The order of the levels of a sum of two powers

In the continuum in three dimensions, H = −∇² + V(r) (ħ = 1, mass ½), with V(r) = r^(3/2) − 4/√r. A level's label starts with its number of radial nodes plus one. In what order do the lowest levels come, and how short a proof does each step have?

Bounds are rounded outwards (lower ones down, upper ones up), and each staircase's heights away from the curve that it bounds, sometimes with an extra margin. Gaps between levels come from the printed numbers.

At a fixed energy ε, w = √r times the radial function obeys w″ = Qw in the variable ln r, with Q = (ℓ + ½)² + r²(V − ε). By Sturm's theorem its zeros count the sector's levels below ε, and raising Q can only remove zeros. So a staircase above Q can prove that one level is below ε, and a staircase below Q that the next is above. The table lists consecutive levels from a validated integration, with the running number of states, not counting spin. It then gives the uncertified kinetic energy, the gap to the next level, between the middles of their intervals and relative to the lower one's kinetic energy, a separating ε, and the fewest steps found for the two staircases, with at most 60 each and round radii.

level | E between | states | ⟨T⟩ | gap | ε | steps
1s | −1.431 and −1.430 | 1 | 1.92 | 125% | 0.3 | 5 + 4
1p | 0.978 and 0.979 | 4 | 2.36 | 54% | 1.6 | 9 + 13
2s | 2.260 and 2.261 | 5 | 2.91 | 20% | 2.7 | 26 + 26
1d | 2.829 and 2.830 | 10 | 2.89 | 43% | 3.4 | 9 + 11
2p | 4.062 and 4.063 | 13 | 3.43 | 12% | 4.3 | 39 + 18
1f | 4.468 and 4.469 | 20 | 3.44 | 23% | 4.7 | 18 + 25
3s | 5.264 and 5.265 | 21 | 3.97 | 10% | – | none found
2d | 5.662 and 5.663 | 26 | 3.96 | 8.3% | 5.89 | 38 + 30
1g | 5.991 and 5.992 | 35 | 3.99 | – | – | –

Three of these pairs of staircases are written out below. On a step of height ±k², let a be k times its length in ln r. Then y = w′/w becomes k(y + k tanh a)/(k + y tanh a) for +k², and k(y − k tan a)/(k + y tan a) for −k². A finite first step starts w at y = k, and the last step adds a zero if it's entered with y < −k. A wall is an infinitely high step, which starts w at zero or ends the count. Each row gives the radius where a step ends, its height (proved in interval arithmetic), a, the new y and the zeros so far. The proof itself uses unrounded a and y.

For 1p < 1.6, Q = 2.25 − 4r^(3/2) − 1.6r² + r^(7/2), and a staircase above Q must give at least one zero:
r | height | a | y | zeros
0.55 | 2.26 | – | 1.503 | 0
0.81 | 0.26 | 0.1974 | 1.018 | 0
1.05 | −1.23 | 0.2878 | 0.5422 | 0
1.3 | −2.63 | 0.3464 | −0.03841 | 0
2.05 | −3.87 | 0.8960 | −2.560 | 0
2.4 | −0.42 | 0.1022 | −4.413 | 0
2.85 | 9.09 | 0.5181 | −9.829 | 0
3.9 | 64.26 | 2.514 | 9.121 | 1
∞ | wall | – | – | 1

For 2s > 1.6, Q = 0.25 − 4r^(3/2) − 1.6r² + r^(7/2), and a staircase below Q must give at most one zero:
r | height | a | y | zeros
0.074 | 0.16 | – | 0.4000 | 0
0.15 | −0.02 | 0.09992 | 0.3006 | 0
0.235 | −0.29 | 0.2418 | 0.1475 | 0
0.32 | −0.62 | 0.2431 | −0.04567 | 0
0.41 | −1.03 | 0.2515 | −0.3100 | 0
0.51 | −1.53 | 0.2700 | −0.7009 | 0
0.63 | −2.19 | 0.3127 | −1.393 | 0
0.83 | −3.36 | 0.5054 | −4.153 | 0
2.25 | −6.84 | 2.608 | −1.346 | 1
2.6 | −4.27 | 0.2988 | −2.480 | 1
3 | 1 | 0.1431 | −3.611 | 1
3.8 | 11.83 | 0.8131 | −4.408 | 1
∞ | 54.48 | – | k ≈ 7.381 | 1

For 1d < 3.4, Q = 6.25 − 4r^(3/2) − 3.4r² + r^(7/2), and a staircase above Q must give at least one zero:
r | height | a | y | zeros
0.87 | 6.26 | – | 2.502 | 0
1.2 | 1.05 | 0.3295 | 1.592 | 0
1.45 | −2.01 | 0.2683 | 0.9184 | 0
1.7 | −4.21 | 0.3264 | 0.1945 | 0
2.5 | −6.03 | 0.9470 | −2.899 | 0
2.85 | −1.53 | 0.1621 | −5.028 | 0
3.3 | 10.53 | 0.4757 | −11.44 | 0
4.3 | 72.59 | 2.255 | 9.905 | 1
∞ | wall | – | – | 1

For 2p > 3.4, Q = 2.25 − 4r^(3/2) − 3.4r² + r^(7/2), and a staircase below Q must give at most one zero:
r | height | a | y | zeros
0.37 | 0.9 | – | 0.9487 | 0
0.55 | −0.3 | 0.2171 | 0.5990 | 0
0.69 | −1.4 | 0.2683 | 0.2402 | 0
0.84 | −2.7 | 0.3232 | −0.2957 | 0
1 | −4.2 | 0.3573 | −1.121 | 0
1.25 | −6.5 | 0.5689 | −3.828 | 0
2.65 | −11.6 | 2.559 | −0.9108 | 1
3 | −8.6 | 0.3638 | −2.299 | 1
3.4 | −2.4 | 0.1939 | −3.674 | 1
4 | 10.3 | 0.5216 | −4.732 | 1
∞ | 43.8 | – | k ≈ 6.618 | 1

For 1f < 4.7, Q = 12.25 − 4r^(3/2) − 4.7r² + r^(7/2), and a staircase above Q must give at least one zero:
r | height | a | y | zeros
0.85 | 12.26 | – | 3.501 | 0
1.1 | 6.29 | 0.6466 | 2.746 | 0
1.3 | 3.35 | 0.3058 | 2.276 | 0
1.45 | 0.89 | 0.1030 | 1.902 | 0
1.6 | −0.94 | 0.09544 | 1.523 | 0
1.75 | −2.69 | 0.1470 | 1.126 | 0
1.9 | −4.31 | 0.1707 | 0.7020 | 0
2.05 | −5.73 | 0.1819 | 0.2483 | 0
2.2 | −6.9 | 0.1855 | −0.2403 | 0
2.65 | −7.71 | 0.5167 | −1.912 | 0
2.85 | −6.09 | 0.1796 | −2.746 | 0
3 | −4.06 | 0.1034 | −3.442 | 0
3.2 | −0.15 | 0.02500 | −4.438 | 0
3.4 | 5.32 | 0.1398 | −5.619 | 0
3.7 | 16.88 | 0.3474 | −7.820 | 0
4.1 | 39.6 | 0.6460 | −14.47 | 0
5.1 | 143.51 | 2.615 | 13.43 | 1
∞ | wall | – | – | 1

For 3s > 4.7, Q = 0.25 − 4r^(3/2) − 4.7r² + r^(7/2), and a staircase below Q must give at most two zeros:
r | height | a | y | zeros
0.044 | 0.2 | – | 0.4472 | 0
0.09 | 0.1 | 0.2263 | 0.3937 | 0
0.15 | −0.1 | 0.1615 | 0.2845 | 0
0.2 | −0.3 | 0.1576 | 0.1824 | 0
0.255 | −0.6 | 0.1882 | 0.03337 | 0
0.31 | −0.9 | 0.1853 | −0.1435 | 0
0.36 | −1.2 | 0.1638 | −0.3317 | 0
0.43 | −1.7 | 0.2317 | −0.6802 | 0
0.49 | −2.2 | 0.1937 | −1.067 | 0
0.55 | −2.7 | 0.1898 | −1.580 | 0
0.64 | −3.6 | 0.2875 | −2.841 | 0
0.78 | −5 | 0.4424 | −9.792 | 0
1.15 | −9.3 | 1.184 | 2.511 | 1
1.3 | −11.2 | 0.4103 | 0.7954 | 1
1.45 | −13 | 0.3937 | −0.6435 | 1
1.6 | −14.7 | 0.3774 | −2.318 | 1
1.8 | −16.9 | 0.4842 | −6.368 | 1
2.85 | −20.3 | 2.070 | 0.5255 | 2
3.1 | −18.1 | 0.3577 | −1.018 | 2
3.3 | −14.3 | 0.2364 | −2.063 | 2
3.5 | −9.7 | 0.1833 | −3.009 | 2
3.8 | −3.4 | 0.1516 | −4.385 | 2
4.2 | 9.7 | 0.3117 | −5.991 | 2
5.1 | 34.7 | 1.144 | −6.960 | 2
∞ | 131.4 | – | k ≈ 11.46 | 2